Cutting an acyclic C₁₄H₁₆ cation into fragments: lower bounds in the Hubbard model

The neutral parent is C₁₄H₁₆, with the SMILES [CH2]C(=C)C=CC([CH2])=CC=CC=CC=C. Its 14 carbons, numbered in that order, have one π orbital each, and the 13 bonds are 1–2–3, 4–5–6–7, 8–9–…–14, 2–4 and 6–8. The Hamiltonian is H = −t Σ hᵢⱼ + U Σ nᵢ↑nᵢ↓, where hᵢⱼ = Σσ (c†ᵢσ cⱼσ + h.c.) hops along a bond. Here t = 1 and U = 12, so energies are in units of t.

We bound E₀, the lowest energy of this finite lattice model with 13 π electrons, using interacting pieces of at most five atoms.

Bounds are rounded outwards (lower ones down, upper ones up, after a tiny safety margin that can shift even round values). Gaps and percentages come from the printed numbers.

From above, the best determinant found, with Sᶻ = 5/2, gives −3.338 and a matrix-product state of bond dimension 200 gives E₀ ≤ −4.647, with a hopping energy of −7.11. For a lower bound, put xᵢ = nᵢ − 1 and qᵢ = xᵢ²/2. Since Σxᵢ = −1, the on-site terms equal 12Σqᵢ − 6, and any multiple μ(Σxᵢ + 1) can be subtracted. If H is cut into pieces, E₀ is at least the sum of their lowest eigenvalues, each taken over all electron numbers N and spins S (Anderson's bound).

Start with the stars (an atom and its neighbours). A piece that lies inside a larger one is dropped. Each term is shared equally among those of the 10 pieces that contain it. Here μ = −4.2, which leaves a constant of −1.8. Like pieces share a row.

piece | how many | N, S | energy ≥
−(h₁₂ + h₂₃) − 0.5h₂₄ + 12(q₁ + q₃) + 6q₂ + 4q₄ + 4.2(x₁ + x₃) + 2.1x₂ + 1.4x₄ | 1 | 4, 1 | −0.742
−0.5(h₂₄ + h₄₅) + 6q₂ + 4(q₄ + q₅) + 2.1x₂ + 1.4(x₄ + x₅) | 2 | 3, 1/2 | −0.325
−0.5(h₄₅ + h₅₆) + 4(q₄ + q₅ + q₆) + 1.4(x₄ + x₅ + x₆) | 5 | 3, 1/2 | −0.354
−0.5(h₅₆ + h₆₈) − h₆₇ + 4(q₅ + q₆ + q₈) + 12q₇ + 1.4(x₅ + x₆ + x₈) + 4.2x₇ | 1 | 4, 1 | −0.697
−0.5h₁₂,₁₃ − h₁₃,₁₄ + 4q₁₂ + 6q₁₃ + 12q₁₄ + 1.4x₁₂ + 2.1x₁₃ + 4.2x₁₄ | 1 | 3, 1/2 | −0.514

So E₀ ≥ −1.8 − 0.742 − 2×0.325 − 5×0.354 − 0.697 − 0.514 = −6.173. The pieces' ground states disagree: ⟨h₅₆⟩ is 0.43 in {5, 6, 7, 8} but 0.67 in {4, 5, 6} (the symmetry-averaged trial state has 0.50), and ⟨q₆⟩ is 0.020 in {4, 5, 6} but 0.054 in {5, 6, 7, 8} (the trial state has 0.103). Moving a little of a term to the piece where it contributes the higher energy raises the sum.

The next table tunes the shares, then adds a free-electron piece that spans the whole graph (its minimum is −Σ|one-electron levels|), and then lets overlapping pieces trade terms Sᵢ·Sⱼ, xᵢxⱼ and longer hops that cancel in the sum. Each entry has its own tuned μ.

pieces | how many | atoms in each | equal | tuned | free piece | trades | gap/hopping energy | seconds
bonds | 13 | 2 | −8.708 | −8.683 | −8.682 | −8.682 | 57% | 2.8
stars | 10 | 3–4 | −5.985 | −5.471 | −5.471 | −5.470 | 12% | 5.7
connected triples | 14 | 3 | −6.344 | −5.892 | −5.892 | −5.889 | 17% | 6.9
connected sets of four | 14 | 4 | −5.987 | −5.225 | −5.225 | −5.186 | 7.6% | 16
bonds with all their neighbours | 9 | 4–5 | −5.799 | −5.045 | −5.045 | −5.023 | 5.3% | 16

For the bonds with all their neighbours, the three steps remove 65%, 0% and 2% of the equal shares' gap.

Here is a whole certificate on the bonds with all their neighbours, with the shares from the column “tuned” rounded. Here μ = −4.44, which leaves a constant of −1.56. A piece's slack is its mean in the trial state less its bound.

piece | copies | N, S | energy ≥ | slack
−(h₁₂ + h₂₃ + h₂₄) − 0.62h₄₅ + 12(q₁ + q₂ + q₃) + 9.37q₄ + 4.23q₅ + 4.44(x₁ + x₂ + x₃) + 3.45x₄ + 1.68x₅ | 1 | 4, 1 | −0.871 | 0.050
0.01(q₄ + q₅) | 1 | 2, 0 or 2, 1 | −0.001 | 0.002
−0.38h₄₅ − 0.65h₅₆ − 0.54h₆₇ − 0.4h₆₈ + 2.62q₄ + 5.84q₅ + 6.35q₆ + 6.45q₇ + 2.14q₈ + 0.99x₄ + 2.13x₅ + 2.34x₆ + 2.4x₇ + 0.67x₈ | 1 | 4, 1 | −0.528 | 0.071
−0.35h₅₆ − 0.46h₆₇ − 0.55h₆₈ − 0.29h₈₉ + 1.92q₅ + 5.4q₆ + 5.55q₇ + 4.76q₈ + 1.91q₉ + 0.63x₅ + 2x₆ + 2.04x₇ + 1.71x₈ + 0.72x₉ | 1 | 4, 1 | −0.443 | 0.064
−0.05h₆₈ − 0.13h₈₉ − 0.07h₉,₁₀ + 0.25q₆ + 1.11q₈ + 1.25q₉ + 0.46q₁₀ + 0.1x₆ + 0.42x₈ + 0.45x₉ + 0.17x₁₀ | 1 | 3, 1/2 | −0.076 | 0.015
−0.58h₈₉ − 0.7h₉,₁₀ − 0.35h₁₀,₁₁ + 3.99q₈ + 7.39q₉ + 6.23q₁₀ + 2.16q₁₁ + 1.64x₈ + 2.69x₉ + 2.21x₁₀ + 0.79x₁₁ | 1 | 3, 1/2 | −0.489 | 0.075
−0.23h₉,₁₀ − 0.54h₁₀,₁₁ − 0.39h₁₁,₁₂ + 1.45q₉ + 4.59q₁₀ + 5.39q₁₁ + 2.68q₁₂ + 0.58x₉ + 1.75x₁₀ + 1.84x₁₁ + 1.02x₁₂ | 1 | 4, 0 | −0.345 | 0.062
−0.11h₁₀,₁₁ − 0.14h₁₁,₁₂ − 0.05h₁₂,₁₃ + 0.72q₁₀ + 1.39q₁₁ + 1.18q₁₂ + 0.28q₁₃ + 0.31x₁₀ + 0.49x₁₁ + 0.4x₁₂ + 0.11x₁₃ | 1 | 3, 1/2 | −0.096 | 0.023
−0.47h₁₁,₁₂ − 0.95h₁₂,₁₃ − h₁₃,₁₄ + 3.06q₁₁ + 8.14q₁₂ + 11.72q₁₃ + 12q₁₄ + 1.32x₁₁ + 3.02x₁₂ + 4.33x₁₃ + 4.44x₁₄ | 1 | 4, 0 | −0.652 | 0.052

So E₀ ≥ −1.56 − 0.871 − 0.001 − 0.528 − 0.443 − 0.076 − 0.489 − 0.345 − 0.096 − 0.652 = −5.061. The slacks add up to 0.414, which is this certificate's gap, and 18% of that lies in the piece on {8, 9, 10, 11}. The best entry in the table of all the cuts gives −5.023 ≤ E₀ ≤ −4.647.